The order of the low levels of Be₂H⁷⁺ (equilateral triangle, R = 0.8 bohr)

Two electrons move in the continuum around fixed nuclei: Be(1), Be(2) and H form an equilateral triangle of side R, where R = 0.8. In atomic units Ĥ = h₁ + h₂ + 1/r₁₂, with h = −∇²/2 − 4/r_Be(1) − 4/r_Be(2) − 1/r_H. Energies omit the nuclear repulsion, 2·4/0.8 + 16/0.8 = 30. The point group is C2v, with Be(1) at (0, 0.40, −0.08), Be(2) at (0, −0.40, −0.08) and H at (0, 0, 0.62). Levels are numbered 1¹A₁, 2¹A₁, … in each sector. How much of their order can be proved?

Bounds are rounded outwards (lower ones down, upper ones up). Gaps come from the printed numbers.

The states of h below −3.4 are counted by the eigenvalues above 1 of its Birman–Schwinger kernel. Expanding that in 1518 Sturmians, with a bound on the rest, shows that eigenvalue number 14 is at most 0.946, so there are only 13: 6×a₁ + 3×b₂ + 3×b₁ + a₂. Gaussian orbitals |i⟩ approximate those, and 4×a₁ + 2×b₂ + a₂ + 2×b₁ more allow for correlation. Bounds on their residuals prove h ≥ Σ eᵢ|i⟩⟨i| − 3.4(1 − P), where P projects on all 22. These are the main ones used below, with their radius about the centre of charge, their mean inverse distance from each kind of centre (which shows where they sit) and their e:

orbital | √⟨r²⟩ | ⟨1/r_Be(1)⟩ | ⟨1/r_H⟩ | e
1a₁ | 0.504 | 2.68 | 1.37 | −15.475
1b₂ | 0.597 | 2.83 | 1.21 | −12.440
2a₁ | 0.834 | 1.34 | 1.95 | −7.730
1b₁ | 0.876 | 1.31 | 1.10 | −7.125
3a₁ | 1.2 | 1.09 | 0.87 | −5.860
4a₁ | 1.0 | 1.33 | 1.05 | −5.244
2b₂ | 1.4 | 1.03 | 0.94 | −4.835
3b₂ | 1.3 | 1.00 | 0.80 | −4.536
1a₂ | 1.3 | 1.00 | 0.82 | −4.480

Without repulsion a configuration has its bare energy, the sum of its e. A state with an electron outside P is only known to lie above −15.475 − 3.4 = −18.875, a ceiling on every bound from these orbitals. Bazley's projection restores part of the repulsion: by Cauchy–Schwarz, 1/r₁₂ is at least the operator that is (Q r₁₂ Q)⁻¹ on a set Q of configurations and 0 elsewhere, so that replacement lowers every level. Here Q holds all 484 products, and the true Ĥ in the same space gives upper bounds (15 s). Each gap is relative to the level's distance below the one-electron ion at −15.472.

level | leading configuration (uncertified) | its bare energy | lower | upper | gap
1¹A₁ | (1a₁)² 98% | −15.475 − 15.475 = −30.950 | −29.120 | −29.005 | 0.85%
1³B₂ | 1a₁ 1b₂ over 99% | −15.475 − 12.440 = −27.915 | −26.697 | −26.670 | 0.24%
1¹B₂ | 1a₁ 1b₂ 98% | −15.475 − 12.440 = −27.915 | −25.643 | −25.380 | 2.7%
2¹A₁ | (1b₂)² 96% | −12.440 − 12.440 = −24.880 | −23.139 | −22.957 | 2.4%
1³A₁ | 1a₁ 2a₁ over 99% | −15.475 − 7.730 = −23.205 | −22.064 | −22.038 | 0.40%
3¹A₁ | 1a₁ 2a₁ 97% | −15.475 − 7.730 = −23.205 | −21.856 | −21.777 | 1.3%
1³B₁ | 1a₁ 1b₁ 99% | −15.475 − 7.125 = −22.600 | −21.474 | −21.447 | 0.45%
1¹B₁ | 1a₁ 1b₁ 98% | −15.475 − 7.125 = −22.600 | −21.296 | −21.225 | 1.2%
2³A₁ | 1a₁ 3a₁ over 99% | −15.475 − 5.860 = −21.335 | −20.447 | −20.419 | 0.57%
4¹A₁ | 1a₁ 3a₁ 98% | −15.475 − 5.860 = −21.335 | −20.341 | −20.264 | 1.6%
3³A₁ | 1a₁ 4a₁ over 99% | −15.475 − 5.244 = −20.719 | −19.701 | −19.619 | 2.0%
5¹A₁ | 1a₁ 4a₁ 97% | −15.475 − 5.244 = −20.719 | −19.605 | −19.435 | 4.3%
2³B₂ | 1a₁ 2b₂ 96% | −15.475 − 4.835 = −20.310 | −19.507 | −19.470 | 0.93%
2¹B₂ | 1a₁ 2b₂ 88% | −15.475 − 4.835 = −20.310 | −19.480 | −19.427 | 1.3%
3¹B₂ | 1a₁ 3b₂ 75% | −15.475 − 4.536 = −20.011 | −19.219 | −19.166 | 1.4%
3³B₂ | 1a₁ 3b₂ 75% | −15.475 − 4.536 = −20.011 | −19.204 | −19.158 | 1.2%
1¹A₂ | 1a₁ 1a₂ 90% | −15.475 − 4.480 = −19.955 | −19.120 | −19.061 | 1.6%
1³A₂ | 1a₁ 1a₂ 96% | −15.475 − 4.480 = −19.955 | −19.113 | −19.052 | 1.7%
4³B₂ | 1b₂ 2a₁ 75% | −12.440 − 7.730 = −20.170 | −18.995 | −18.951 | 1.3%

The same calculation puts every other level at −18.875 or above, so exactly 10·1 + 9·3 = 37 states lie lower, counting each level's spin and spatial degeneracy. The proved order is 1¹A₁ < 1³B₂ < 1¹B₂ < 2¹A₁ < 1³A₁ < 3¹A₁ < 1³B₁ < 1¹B₁ < 2³A₁ < 4¹A₁ < 3³A₁ < {5¹A₁, 2³B₂, 2¹B₂} < {3¹B₂, 3³B₂} < {1¹A₂, 1³A₂} < 4³B₂, with overlapping enclosures in braces. Repulsion puts 1³A₂ below 4³B₂, although 1a₁ 1a₂ starts 0.215 above 1b₂ 2a₁.

Separate Temple–Lehmann bounds with correlated Gaussians narrow 1¹A₁ to [−29.0112346, −29.0112162], 1³B₂ to [−26.6718494, −26.6718379], 1¹B₂ to [−25.3982538, −25.3982279], 2¹A₁ to [−22.97002, −22.96967] and 3¹A₁ to [−21.7859, −21.7847].

Where one configuration makes up at least half of both a triplet and a singlet of the same symmetry, the best of these enclosures test Hund's rule. The means are those of the pure configuration in each spin:

configuration | levels | ⟨r₁₂⟩ | ⟨1/r₁₂⟩ | singlet − triplet | lower level
1a₁ 1b₂ | 1³B₂, 1¹B₂ | 0.895, 0.512 | 1.25, 2.65 | [1.2735841, 1.2736215] | triplet
1a₁ 2a₁ | 1³A₁, 3¹A₁ | 0.973, 0.862 | 1.19, 1.49 | [0.2521, 0.2793] | triplet
1a₁ 1b₁ | 1³B₁, 1¹B₁ | 0.988, 0.884 | 1.18, 1.45 | [0.151, 0.249] | triplet
1a₁ 3a₁ | 2³A₁, 4¹A₁ | 1.24, 1.22 | 0.932, 1.11 | [0.078, 0.183] | triplet
1a₁ 4a₁ | 3³A₁, 5¹A₁ | 1.07, 1.05 | 1.12, 1.32 | [0.014, 0.266] | triplet
1a₁ 2b₂ | 2³B₂, 2¹B₂ | 1.37, 1.36 | 0.870, 0.975 | [−0.010, 0.080] | undecided
1a₁ 3b₂ | 3³B₂, 3¹B₂ | 1.32, 1.31 | 0.906, 0.983 | [−0.061, 0.038] | undecided
1a₁ 1a₂ | 1³A₂, 1¹A₂ | 1.27, 1.26 | 0.936, 1.00 | [−0.068, 0.052] | undecided